Handy–Bessis bounds for the well 0.5 exp(3x) − 10 exp(2x) + 15 exp(x) − 0.5 exp(−x) + 2 exp(−2x)

A particle on the whole line has H = ½p² + V, with V = 0.5 exp(3x) − 10 exp(2x) + 15 exp(x) − 0.5 exp(−x) + 2 exp(−2x) and ħ = m = 1. Bound the lowest level, E₀.

Bounds, including derived ones, are rounded outwards (lower ones down, upper ones up). Widths and widening factors come from the printed numbers.

In z = eˣ the potential is 0.5z³ − 10z² + 15z − 0.5z⁻¹ + 2z⁻², and a prime is d/dx = z d/dz. The lowest state has no node, so μₜ = ∫zᵗψ dx are the moments of a positive measure. For a test function h, (H − E)h = R with
  R = −0.5h″ + (0.5z³ − 10z² + 15z − 0.5z⁻¹ + 2z⁻² − E)h.
At E = E₀, ∫Rψ dx = 0. Taking h = zᵗ for any integer t gives
  0.5μₜ₊₃ − 10μₜ₊₂ + 15μₜ₊₁ − [0.5t² + E]μₜ − 0.5μₜ₋₁ + 2μₜ₋₂ = 0
With μ₀ = 1, in terms of E, μ₁, μ₋₁, μ₂ and μ₋₂,
  μ₃ = 2E − 30μ₁ + μ₋₁ + 20μ₂ − 4μ₋₂
  μ₋₃ = −7.5 + 5μ₁ + 0.25μ₋₁ + 0.5Eμ₋₁ − 0.25μ₂ + 0.25μ₋₂
  μ₄ = 1 + 40E − 599μ₁ + 2Eμ₁ + 16μ₋₁ + 370μ₂ − 80μ₋₂
  μ₋₄ = (50 + 16μ₁ − 119μ₋₁ + 2Eμ₋₁ − μ₂ + 17μ₋₂ + 8Eμ₋₂)/16

Their Hankel matrix must be positive, also when weighted by z. Where that fails, some h has R > 0, which the integral above forbids at E₀. At E = −390,
  h = 0.001z² − 0.05z + 0.911 − 7.1z⁻¹ + 20z⁻² + z⁻³
  h″ = 0.004z² − 0.05z − 7.1z⁻¹ + 80z⁻² + 9z⁻³
  R = 0.0005z⁵ − 0.035z⁴ + 0.9705z³ − 13.022z² + 75.1895z + 49.317 − 2476.0055z⁻¹ + 7780.372z⁻² + 361.3z⁻³ + 39.5z⁻⁴ + 2z⁻⁵
R is positive for z > 0, with minimum 0.0018 at z ≈ 12.7. As h > 0 too, the local energy E + R/h exceeds E, and E₀ > −390 (Barta).
At E = −384,
  h = 0.001z³ − 0.05z² + 0.93z − 7.84 + 29.5z⁻¹ − 50z⁻² + 100z⁻³ + z⁻⁴
  h″ = 0.009z³ − 0.2z² + 0.93z + 29.5z⁻¹ − 200z⁻² + 900z⁻³ + 16z⁻⁴
  R = 0.0005z⁶ − 0.035z⁵ + 0.98z⁴ − 13.5905z³ + 87.9995z² − 80.918z − 2018.625 + 9569.53z⁻¹ − 17640.43z⁻² + 38049z⁻³ + 226z⁻⁴ + 199.5z⁻⁵ + 2z⁻⁶
R is positive for z > 0, with minimum 0.0076 at z ≈ 12.6. Also h > 0, so E₀ > −384.
At E = −350,
  h = 0.00001z³ − 0.00079z² + 0.025366z − 0.42281 + 3.8554z⁻¹ − 18.25z⁻² + 35z⁻³ + z⁻⁴
  h″ = 0.00009z³ − 0.00316z² + 0.025366z + 3.8554z⁻¹ − 73z⁻² + 315z⁻³ + 16z⁻⁴
  R = 0.000005z⁶ − 0.000495z⁵ + 0.020733z⁴ − 0.47346z³ + 6.261365z² − 45.155318z + 109.833237 + 724.474437z⁻¹ − 5838.77332z⁻² + 12124.3358z⁻³ + 288z⁻⁴ + 69.5z⁻⁵ + 2z⁻⁶
R is positive for z > 0, with minimum 4.5×10⁻⁵ at z ≈ 10.3. Here h changes sign at z ≈ 9.64 and 16.0. Kept only where h < 0, so that hR < 0, the test function is a trial state of energy below E, so E₀ < −350.
The table has the best bounds found as more moments are used, each with an exactly checked h. Diagonalization guides the search for E. The interval's width is relative to the first excitation energy, E₁ − E₀ ≈ 49.6.

moments | matrix size | E₀ | width | seconds
z⁻³ to z³ | 4 | ≥ −399 | — | 0.02
z⁻⁴ to z⁴ | 5 | ≥ −399 | — | 0.02
z⁻⁵ to z⁵ | 6 | ≥ −383 | — | 0.03
z⁻⁶ to z⁶ | 7 | [−381, −357] | 0.48 | 0.04
z⁻⁷ to z⁷ | 8 | [−376.7, −367] | 0.20 | 0.04
z⁻⁸ to z⁸ | 9 | [−374.0, −369.2] | 0.097 | 0.05
z⁻¹⁰ to z¹⁰ | 11 | [−372.83, −371.9] | 0.019 | 0.08
z⁻¹² to z¹² | 13 | [−372.68, −372.50] | 0.0036 | 0.1
z⁻¹⁴ to z¹⁴ | 15 | [−372.591, −372.553] | 7.7×10⁻⁴ | 0.2
z⁻¹⁶ to z¹⁶ | 17 | [−372.5681, −372.559] | 1.8×10⁻⁴ | 0.2

With moments from z⁻⁸ to z⁸: leaving out the matrix weighted by z widens the interval to [−376.3, −364], by a factor of 2.6.

E₀ is concave in the coefficient of z² in V, with slope ⟨z²⟩. The same method gives E₀ ≥ −378.6945 at −10.04 and E₀ ≥ −366.4985 at −9.96. The chords to E₀ ≤ −372.559 at −10 put ⟨z²⟩ in [151.5, 153.4], and diagonalization gives 152.4.

Let E* be the lowest level for V = 0.5 exp(3x) − 10 exp(2x) + 15 exp(x) − 0.25 exp(−x) + 2 exp(−2x). With test functions h,
  R = −0.5h″ + (0.5z³ − 10z² + 15z − 0.25z⁻¹ + 2z⁻² − E)h
  0.5μₜ₊₃ − 10μₜ₊₂ + 15μₜ₊₁ − [0.5t² + E]μₜ − 0.25μₜ₋₁ + 2μₜ₋₂ = 0
  μ₃ = 2E − 30μ₁ + 0.5μ₋₁ + 20μ₂ − 4μ₋₂
  μ₋₃ = −7.5 + 5μ₁ + 0.25μ₋₁ + 0.5Eμ₋₁ − 0.25μ₂ + 0.125μ₋₂
  μ₄ = 0.5 + 40E − 599μ₁ + 2Eμ₁ + 6μ₋₁ + 370μ₂ − 80μ₋₂
At E = −390,
  h = 0.001z² − 0.05z + 0.911 − 7.1z⁻¹ + 20z⁻² + z⁻³
  h″ = 0.004z² − 0.05z − 7.1z⁻¹ + 80z⁻² + 9z⁻³
  R = 0.0005z⁵ − 0.035z⁴ + 0.9705z³ − 13.022z² + 75.18975z + 49.3045 − 2475.77775z⁻¹ + 7778.597z⁻² + 366.3z⁻³ + 39.75z⁻⁴ + 2z⁻⁵
R is positive for z > 0, with minimum 0.0018 at z ≈ 12.7. Also h > 0, so E* > −390.
At E = −350,
  h = 0.00001z³ − 0.00079z² + 0.025366z − 0.42281 + 3.8554z⁻¹ − 18.25z⁻² + 35z⁻³ + z⁻⁴
  h″ = 0.00009z³ − 0.00316z² + 0.025366z + 3.8554z⁻¹ − 73z⁻² + 315z⁻³ + 16z⁻⁴
  R = 0.000005z⁶ − 0.000495z⁵ + 0.020733z⁴ − 0.47346z³ + 6.2613675z² − 45.1555155z + 109.8395785 + 724.3687345z⁻¹ − 5837.80947z⁻² + 12119.7733z⁻³ + 296.75z⁻⁴ + 69.75z⁻⁵ + 2z⁻⁶
R is positive for z > 0, with minimum 4.5×10⁻⁵ at z ≈ 10.3. Here h changes sign at z ≈ 9.64 and 16.0, so E* < −350.
Moments from z⁻¹⁶ to z¹⁶ put E* in [−372.5476, −372.539], and E* − E₀ in [0.0114, 0.0291].